Barta's rule for the spin-1/2 XXZ model on a sawtooth ring of three triangles

The bonds ⟨ij⟩ are 1–2, 1–3, 1–5, 1–6, 2–3, 3–4, 3–5, 4–5, 5–6. H = Σ J [SᵢˣSⱼˣ + SᵢʸSⱼʸ + Δ SᵢᶻSⱼᶻ], in the sector whose total Sᶻ is N below its maximum. Does Barta's rule, that E₀ ≥ min Hψ/ψ for positive ψ, apply to the lowest level E₀ of the sector named? Enclose that level.
  (a) N = 3; J = 8 on 1–3, 1–5, 3–5 and 4 elsewhere; Δ = 1; odd under the site swap (1 3)(4 6) and odd under ↑ ↔ ↓
  (b) N = 3; J = 4; Δ = 1; even under the site swap (1 3)(4 6) and odd under ↑ ↔ ↓

Bounds are rounded outwards (lower ones down, upper ones up).

(a) The amplitudes (with their weights) are ψ₁ on ↓↓↑↓↑↑ (4), ψ₂ on ↓↓↑↑↓↑ (4), ψ₃ on ↓↓↑↑↑↓ (4), ψ₄ on ↓↑↓↓↑↑ (4). Configurations unrelated to these vanish in this sector. The weight w counts the configurations that share an amplitude, up to a sign. H is symmetric for the squared norm Σ wψ², and ⟨H⟩ = Σ wψ(Hψ)/Σ wψ². Now
  (Hψ)₁ = −4ψ₁ + 2ψ₂ − 4ψ₃ + 6ψ₄
  (Hψ)₂ = 2ψ₁ − 8ψ₂ + 2ψ₃ − 2ψ₄
  (Hψ)₃ = −4ψ₁ + 2ψ₂ − 6ψ₄
  (Hψ)₄ = 6ψ₁ − 2ψ₂ − 6ψ₃ − 4ψ₄
The rule needs every off-diagonal element of H to be negative or zero. Around ψ₃ → ψ₁ → ψ₄ → ψ₃ the elements are −4, 6, −6. An odd number are positive, and changing the signs of amplitudes keeps the elements' product. So they cannot all be made negative, and the rule does not apply.

For an upper bound, ψ = (1, −1, 0, −1) has Hψ = (−12, 12, 0, 12) and ⟨H⟩ = (−48 − 48 − 48)/(4 + 4 + 4) = −12. Yet (2, 1, 2, 1) goes to (−8, −2, −12, −6), from which the rule would give the false E₀ ≥ −6.

Making every off-diagonal element negative can only lower E₀, as replacing ψ by |ψ| shows, and then the rule holds. That matrix maps (10, 8, 8, 11) to (−154, −122, −122, −168), so E₀ ≥ −77/5 = −15.4. Completing squares keeps the signs:
  ⟨ψ|H + 12|ψ⟩ = 4(ψ₁ + 2ψ₂ + ψ₃ − ψ₄)² + (4/7)(7ψ₁ − 5ψ₃ + 7ψ₄)² + (208/7)ψ₃² ≥ 0,
so E₀ ≥ −12. The bounds meet, so E₀ = −12.

(b) The amplitudes (with their weights) are ψ₁ on ↓↓↓↑↑↑ (2), ψ₂ on ↓↓↑↓↑↑ (4), ψ₃ on ↓↓↑↑↓↑ (4), ψ₄ on ↓↓↑↑↑↓ (4), ψ₅ on ↓↑↓↓↑↑ (4), ψ₆ on ↓↑↓↑↓↑ (2). Now
  (Hψ)₁ = ψ₁ + 4ψ₂ + 4ψ₃
  (Hψ)₂ = 2ψ₁ − 3ψ₂ + 2ψ₃ + 2ψ₄ − 2ψ₆
  (Hψ)₃ = 2ψ₁ + 2ψ₂ − ψ₃ + 2ψ₄ − 2ψ₅ + 2ψ₆
  (Hψ)₄ = 2ψ₂ + 2ψ₃ + ψ₄
  (Hψ)₅ = −2ψ₃ − 3ψ₅ + 2ψ₆
  (Hψ)₆ = −4ψ₂ + 4ψ₃ + 4ψ₅ − 3ψ₆
Around ψ₂ → ψ₁ → ψ₃ → ψ₂ the elements are 2, 4, 2, so again the rule does not apply.

For an upper bound, ψ = (0, 1, −1, 0, −1, 2) has Hψ = (0, −9, 9, 0, 9, −18) and ⟨H⟩ = (−36 − 36 − 36 − 72)/(4 + 4 + 4 + 8) = −9. Yet (1, 1, 1, 1, 1, 2) goes to (9, −1, 7, 5, −1, −2), from which the rule would give the false E₀ ≥ −1.

With its off-diagonal elements made negative, H maps (6, 8, 8, 3, 6, 12) to (−58, −82, −78, −29, −58, −124), so E₀ ≥ −31/3 ≥ −10.3334. Better,
  ⟨ψ|H + 9|ψ⟩ = (8/3)(−ψ₃ + 3ψ₅ + ψ₆)² + (4/5)(5ψ₁ + 2ψ₂ + 2ψ₃)² + (8/5)(ψ₂ + ψ₃ + 5ψ₄)² + (4/21)(−6ψ₂ + 8ψ₃ + 7ψ₆)² + (432/35)(ψ₂ + ψ₃)² ≥ 0,
so E₀ ≥ −9. The bounds meet, so E₀ = −9.